Is there a gap in a qubit chain with the moves 0011 ↔ 0101 and 0110 ↔ 1010?

Each site of an infinite chain has the states |0⟩, |1⟩, and H = Σhᵢ, where hᵢ acts on 4 consecutive sites as P₁ + P₂ + 2P₃, with orthogonal projectors on
P₁: |0011⟩ − |0101⟩
P₂: |0110⟩ + 3|1010⟩
P₃: the span of |1011⟩, |1101⟩
Bound Δ, the infimum of the positive spectrum over all finite defects and domain walls between zero-energy states.

All bounds are rounded outwards (lower ones down, upper ones up). The percentage width comes from the printed bounds, as does the percentage after “at least”, which is rounded down.

The moves conserve the count N(1). Up to period 3, the repeating patterns on which no term acts are 0, 1 and 001.

Upper bounds. H maps a finite defect in such patterns only to other shapes and positions of it, and any positive level among these is at least Δ. A search of hundreds of defects for low levels gave these examples:
- …111 0 111… cannot move. On it H = 4.
- …000 11 000… and …000 101 000… form a closed class, which stays in place. On it 5H = [[3,−1], [−1,7]]. Here the lowest level is (5 − √5)/5 ≤ 0.5528.
- …000 111… and …000 10 111… form a closed class, which stays in place. On it 2H = [[1,−1], [−1,5]]. Here the lowest level is (3 − √5)/2 ≤ 0.381967.

On 5 sites, h₁+h₂ splits the strings on which it acts into connected classes:
00011 00101 (and 1 more with this spectrum): [[1,−1], [−1,1]]/2, eigenvalues 0, 1
00110 01010: [[3,−1], [−1,7]]/5, characteristic polynomial 5x² − 10x + 4, eigenvalues (5 − √5)/5, (5 + √5)/5
00111 01011: [[1,−1], [−1,5]]/2, characteristic polynomial x² − 3x + 1, eigenvalues (3 − √5)/2, (3 + √5)/2
01101 10011 10101: [[21,0,3], [0,5,−5], [3,−5,14]]/10, characteristic polynomial (2x − 3)(10x² − 25x + 6), eigenvalues (25 − √385)/20, 3/2, (25 + √385)/20
10110 11010: [[21,3], [3,29]]/10, eigenvalues 2, 3
10111 (and 1 more with this spectrum): 2
11011: 4

On 7 sites, h₁+h₂+h₃+h₄ has these lowest classes:
0000111 0001011 (and 4 more with this spectrum): [[1,−1], [−1,5]]/2, characteristic polynomial x² − 3x + 1, eigenvalues (3 − √5)/2, (3 + √5)/2
0001101 0010011 0010101: [[26,0,−2], [0,5,−5], [−2,−5,19]]/10, characteristic polynomial (x − 2)(10x² − 30x + 9), eigenvalues (15 − 3√15)/10, 2, (15 + 3√15)/10
0001110 0010110 0011010 0100110 0101010: [[5,−5,0,0,0], [−5,26,3,0,0], [0,3,35,0,−2], [0,0,0,6,−2], [0,0,−2,−2,28]]/10, characteristic polynomial 500x⁵ − 5000x⁴ + 17925x³ − 27230x² + 15797x − 2964, eigenvalues 0.386, 0.582, 2.60, 2.80, …
0011100 0101100 0110100 1001100 1010100: [[5,−5,0,0,0], [−5,26,3,0,0], [0,3,30,0,3], [0,0,0,6,−2], [0,0,3,−2,23]]/10, characteristic polynomial 1000x⁵ − 9000x⁴ + 29200x³ − 40700x² + 22491x − 4104, eigenvalues 0.385, 0.576, 2.19, 2.60, …
0011101 0101101 0110011 0110101 1001101 1010011 1010101: [[25,−5,0,0,0,0,0], [−5,46,0,3,0,0,0], [0,0,6,−5,0,3,0], [0,3,−5,35,0,0,3], [0,0,0,0,26,0,−2], [0,0,3,0,0,14,−5], [0,0,0,3,−2,−5,28]]/10, eigenvalues 0.409, 1.34, 2.38, 2.51, …

A short certificate, checked exactly, is M = 0.57{h₁,h₂} + 0.25{h₂,h₃} + 0.18{h₃,h₄} + 0.75{h₁,h₃} + 0.25{h₂,h₄} + {h₁,h₄} + ΣᵢΣ_P aᵢ(P) g(P) Pᵢ ≥ 0, where h = Σg(P) P:
projector | g | a₁, a₂, a₃, a₄ | g − Σa
P₁ | 1 | 0.32, 0.15, 0.2, 0.07 | 0.26
P₂ | 1 | 0.01, 0.21, 0.48, 0.04 | 0.26
P₃ | 2 | 0.01, 1.1, 0.45, 0.18 | 0.26
The anticommutators have total weight 1 at each distance up to 3, as in H², and farther terms commute and have products ≥ 0. So the translates of M add up to at most H² − 0.26H, and Δ ≥ 0.26.

Lower bounds. Let εₘ be the least nonzero level of m consecutive terms with open ends. Terms more than 3 apart commute, so their products are ≥ 0, and ‖h‖ ≤ 2. Squaring the block and adding its translates, as Knabe did, then gives Δ ≥ (mεₘ − 3² × 2)/(m − 3), which no length below makes positive. More flexibly, a semidefinite program makes Σᵢⱼhᵢhⱼ/(m − |i − j|) − γΣhᵢ/m + Y⊗1 − 1⊗Y ≥ 0 on the block, where Y acts on the excited states of m − 1 terms, within each class of strings that they connect. Over all translates Y cancels and only distant products are missing, so H² ≥ γH and Δ ≥ γ.
m | largest matrix | εₘ ≥ | in the class of | unknowns in Y | γ | seconds
4 | 7 | 0.3381 | 0001101 | 61 | 0.381966 | 0.2
5 | 12 | 0.3381 | 00001101 | – | not run | 0.05
6 | 21 | 0.3381 | 000001101 | – | not run | 0.08
7 | 33 | 0.3381 | 0000001101 | – | not run | 0.1
8 | 61 | 0.3381 | 00000001101 | – | not run | 0.2
9 | 96 | 0.3381 | 000000001101 | – | not run | 0.4

What mattered at m = 4. Each version of that inequality is limited by a worst block state (uncertified), whose products at distance 0, 1, … add up to about the best γ, in units of its energy. With Y = 0 it has ≈0, 18, 8, 74% of its energy on successive terms, whereas Y forces equal shares.
version | % of its energy in the leading parts of h | products by distance | γ
Y = 0 | P₁: 73, P₃: 19, P₂: 8 | 1.185, −0.010, −1.477, 0.005 | none
full | P₁: 72, P₃: 28 | 1.276, −0.894, ≈0, ≈0 | 0.381966

So 0.381966 ≤ Δ ≤ 0.381967, a width of under 0.001% of the upper bound. The level ε₉ ≤ 0.3382, with ≈0, ≈0, ≈0, ≈0, ≈0, ≈0, 12, 27, 61% of its energy on successive terms (averaged over its degenerate states), lies at least 11% below Δ: the ends put it inside the bulk gap.